Temple's bound with a proved gap for a 16-site piece of the square lattice in the Hubbard model

The sites, with one orbital each, lie on a square grid:

         1   2
     3   4   5   6
 7   8       9  10
11  12  13  14
    15  16

The 20 nearest-neighbour bonds are 1–2, 3–4–5–6, 7–8, 9–10, 11–12–13–14, 15–16, 1–4, 2–5, 3–8, 5–9, 6–10, 7–11, 8–12, 9–14, 12–15 and 13–16. The Hamiltonian is H = −t Σ hᵢⱼ + U Σ nᵢ↑nᵢ↓, where hᵢⱼ = Σσ (c†ᵢσ cⱼσ + h.c.) hops along a bond. Here t = 1 and U = 6, so energies are in units of t.

With four electrons and total spin 0, this finite lattice model has 5,440 multiplets, with energies E₀ ≤ E₁ ≤ …. We bound E₀ from both sides, using only products of the Hamiltonian with vectors.

Bounds are rounded outwards: lower ones (including Temple's ρ) down, and upper ones (the mean energies) up. Differences and percentages come from the printed numbers.

Temple's inequality says that a state with mean energy m and variance σ² gives E₀ ≥ m − σ²/(ρ − m), provided that m < ρ ≤ E₁. It follows from ⟨(H − E₀)(H − ρ)⟩ ≥ 0. A Ritz value for E₁ is an upper bound, so it can't serve as ρ. But the repulsion is positive, so no level Eⱼ falls as U grows, and at U = 0 all are known. The one-electron levels are ±2.6762, ±2.4495, ±1.8478, ±1.4142, ±0.9153, ±0.7654 and 0 (four times). Listing their occupations from the lowest up, the free singlets begin:

level | occupations | energy
E₀ | 22 | −10.2514
E₁ | 211 | −9.6497
E₂ | 121 | −9.4230
E₃ | 2101 | −9.2161
E₄ | 202 | −9.0480
E₅ | 1201 | −8.9894

The free E₁ gives ρ = −9.650, but at U = 6 the best trial state has m = −9.325717, which is above it. So start from E₄ ≥ −9.049 and raise U in steps, with the start and the steps planned from the numerical low spectrum up to the final U. Eⱼ ≥ x means that at most j levels lie below x, so finding i of them in a window under x leaves at most j − i below the window, there and at all larger U. Residuals verify each value to 10⁻⁴ (0.07 s in all, without the planning).

U | known | eigenvalues found below that | conclusion
0.55 | E₄ ≥ −9.049 | −9.0560 | E₃ ≥ −9.057
1.35 | E₃ ≥ −9.057 | −9.0638 | E₂ ≥ −9.064
2.9 | E₂ ≥ −9.064 | −9.0785 | E₁ ≥ −9.079

So ρ = −9.079 is valid at U = 6, whereas such a chain from E₂ or E₃ is estimated to end near −9.44 or −9.24. The trial states are Lanczos vectors grown from the free ground singlet, which has Σ⟨nᵢ↑nᵢ↓⟩ = 4×0.00573 + 4×0.01107 + 2×0.00211 + 4×0.02096 + 2×0.09163 = 0.33852, and so m ≈ −10.2514 + 6×0.33852. The tridiagonal matrix begins with −8.22, 1.88, 5.94, 4.31, 2.11 on its diagonal and 3.17, 4.14, 8.58, 4.77 beside it. Lehmann's bound is Temple's for the vector of the same Krylov space that makes it highest. Widths are shares of the 1.11 that m gains in all.

Lanczos steps | m ≥ E₀ | σ² | ρ − m | Temple | width | Lehmann | width
0 | −8.220 | 10.1 | −0.859 | no bound | – | no bound | –
1 | −9.134 | 1.31 | 0.055 | −33.0 | 2150% | −32.1 | 2069%
2 | −9.229 | 0.501 | 0.150 | −12.6 | 304% | −11.71 | 224%
3 | −9.288 | 0.160 | 0.209 | −10.06 | 70% | −9.83 | 49%
4 | −9.307 | 0.0979 | 0.228 | −9.74 | 39% | −9.54 | 21%
6 | −9.3232 | 0.01315 | 0.2442 | −9.378 | 4.9% | −9.354 | 2.8%
8 | −9.32538 | 0.00197 | 0.24638 | −9.3334 | 0.72% | −9.3299 | 0.41%
10 | −9.32566 | 0.000249 | 0.24666 | −9.3267 | 0.094% | −9.32630 | 0.058%
12 | −9.325709 | 0.000039 | 0.246709 | −9.32587 | 0.015% | −9.325806 | 0.0087%
15 | −9.325717 | 0.0000038 | 0.246717 | −9.325733 | 0.0014% | −9.325726 | 0.00081%

Taking E₀ ≈ −9.325717, after four steps the upper bound is off by 0.019 and Temple's by 0.41. The inequality allows the admixed states to sit at ρ, 0.247 above E₀, while their typical excitation energy σ²/(m − E₀) is 0.0979/0.019 ≈ 5.2. The numerical E₁ ≈ −8.809 in place of ρ would narrow Temple's last bracket by a factor of 2.09. Temple's last bound is −9.325733, and Lehmann's best gives −9.325726 ≤ E₀ ≤ −9.325717. This singlet is nondegenerate, with the next at least 0.246717 higher.